Is Seidl's plan optimal for four particles with a Gaussian repulsion?

On a continuous line, the unit cells from x = 0 to 11 have constant densities ρ = A 0.05, B 0.1, C 0.15, D 0.2, E 0.3, F 0.45, G 0.7, H 0.45, J 0.4, K 0.45, L 0.75. Pairs at distance d repel with w = exp(−d²/20.25). V is the least mean repulsion of any plan, a joint distribution of the 4 positions with density ρ.

Bounds on V are rounded outwards (lower ones down, upper ones up), and percentages come from the printed numbers. Numbers after “at least” are rounded down, and those after “within” up, as is the constant κ.

With ∫xρ = 28.55 and ∫x²ρ ≈ 230.733, the mean d² of a pair is at most (2/3)(230.733 − 815.103/4) ≈ 17.97, which would need a fixed centre of mass. As w is falling and convex in d², V ≥ 2.470.

The running totals of ρ are 0.05, 0.15, 0.3, 0.5, 0.8, 1.25, 1.95, 2.4, 2.8, 3.25, 4. Seidl's plan puts particles where they reach t, t + 1, t + 2 and t + 3, for t uniform in (0, 1), moving linearly through
t | positions | repulsion, at the unrounded positions
0 | 0, 5.44, 7.11, 9.44 | 2.416
0.05 | 1, 5.56, 7.22, 9.56 | 2.623
0.15 | 2, 5.78, 7.44, 9.78 | 2.866
0.25 | 2.67, 6, 7.67, 10 | 3.029
0.3 | 3, 6.07, 7.78, 10.07 | 3.129
0.4 | 3.5, 6.21, 8, 10.2 | 3.270
0.5 | 4, 6.36, 8.25, 10.33 | 3.411
0.8 | 5, 6.79, 9, 10.73 | 3.616
0.95 | 5.33, 7, 9.33, 10.93 | 3.649
1 | 5.44, 7.11, 9.44, 11 | 3.669
Integrating over t gives V ≤ 3.28418. The plan would be optimal if w were convex in d, but w is concave below d ≈ 3.18. The tangent at d = 5.05 stays under w down to 0, and using it on that stretch makes w convex and gives V ≥ 2.96635. The two differ because neighbours come within 1.56.

A plan on cell centres becomes a continuous one, with the same distances, when all particles slide together across their cells. This one gives V ≤ 3.263:
probability | cells | d | repulsion, rounded
0.05 | AGGK | 6, 6, 9, 0, 3, 3 | 0.169 + 0.169 + 0.018 + 1.000 + 0.641 + 0.641 = 2.638
0.1 | BGHL | 5, 6, 9, 1, 4, 3 | 0.291 + 0.169 + 0.018 + 0.952 + 0.454 + 0.641 = 2.525
0.15 | CGHL | 4, 5, 8, 1, 4, 3 | 0.454 + 0.291 + 0.042 + 0.952 + 0.454 + 0.641 = 2.834
0.1 | DGJL | 3, 5, 7, 2, 4, 2 | 0.641 + 0.291 + 0.089 + 0.821 + 0.454 + 0.821 = 3.117
0.1 | DHHL | 4, 4, 7, 0, 3, 3 | 0.454 + 0.454 + 0.089 + 1.000 + 0.641 + 0.641 = 3.279
0.05 | EFKK | 1, 5, 5, 4, 4, 0 | 0.952 + 0.291 + 0.291 + 0.454 + 0.454 + 1.000 = 3.442
0.25 | EGJL | 2, 4, 6, 2, 4, 2 | 0.821 + 0.454 + 0.169 + 0.821 + 0.454 + 0.821 = 3.540
0.05 | FFJL | 0, 3, 5, 3, 5, 2 | 1.000 + 0.641 + 0.291 + 0.641 + 0.291 + 0.821 = 3.685
0.15 | FFKK | 0, 4, 4, 4, 4, 0 | 1.000 + 0.454 + 0.454 + 0.454 + 0.454 + 1.000 = 3.816

For a lower bound, take any plan and round each coordinate up or down at random, independently and without bias, to a mesh of spacing h. That adds a variance of h²/6 on average, so if w″ ≤ κ the repulsion rises by at most κh²/6 for each pair, or κh² in all. Here w″ peaks at d² = 30.375, and κ = 0.0441 suffices. Whatever the plan, each cell's weight goes equally to its ends, giving node occupations m. So for any potential u on the nodes, the rounded plan costs at least the mesh bound, Σmu + min(repulsion − Σu), minimized over all their configurations. For h = 1, with an optimal u rounded:
x = 0, 1, 2, 3, 4, 5, 6, 7, 8, 9, 10, 11: m = 0.025, 0.075, 0.125, 0.175, 0.25, 0.375, 0.575, 0.575, 0.425, 0.425, 0.6, 0.375; u = 0, 0.195, 0.463, 0.818, 1.218, 1.633, 1.935, 2.067, 2.053, 1.865, 1.532, 1.116
Rounded down, Σmu is 6.4365 and the minimum is −3.2234, with particles at 4, 7, 8 and 11.

Finer meshes, with upper bounds from sliding plans across cells of side h (the best of which stands for V in gap/V), give
h | nodes | mesh bound | κh², rounded up | V ≥ | V ≤ | gap/V | time
1 | 12 | 3.213 | 0.045 | 3.168 | 3.263 | 2.9% | 0.02 s
1/2 | 23 | 3.2303 | 0.0111 | 3.2192 | 3.2433 | 0.74% | 0.04 s
1/4 | 45 | 3.2353 | 0.0028 | 3.2325 | 3.2384 | 0.18% | 0.2 s
1/8 | 89 | 3.23660 | 0.00069 | 3.23591 | 3.23739 | 0.046% | 2 s

In the finest mesh plan, particles can coincide, and the centre of mass has variance 0.22, against 0.54 in Seidl's. A particle's mean distance to its nearest neighbour, by its cell, is (uncertified)
cell | A | B | C | D | E | F | G | H | J | K | L
Seidl's plan | 5.00 | 4.17 | 3.44 | 2.71 | 2.07 | 1.69 | 1.84 | 1.69 | 1.87 | 2.03 | 1.94
mesh plan | 5.84 | 5.07 | 4.40 | 3.23 | 1.64 | 0.53 | 1.28 | 0.74 | 1.85 | 0.90 | 2.32

The best of these bounds are 3.23591 ≤ V ≤ 3.23739, so Seidl's plan is too high by at least 1.4%. Changing the range in w = exp(−d²/s), and taking the better of the mesh h = 1/8 and the bounds from Seidl's plan:
s | V ≥ | V ≤ | Seidl's plan | which is
2.25 | 0.48282 | 0.48304 | 0.48304 | within 0.046%, but not proved optimal
6.25 | 1.5615071 | 1.5642992 | 1.5644142 | too high by at least 0.0073%
49 | 4.4192 | 4.4203 | 4.4786 | too high by at least 1.3%
182.25 | 5.4655 | 5.4659 | 5.4999 | too high by at least 0.62%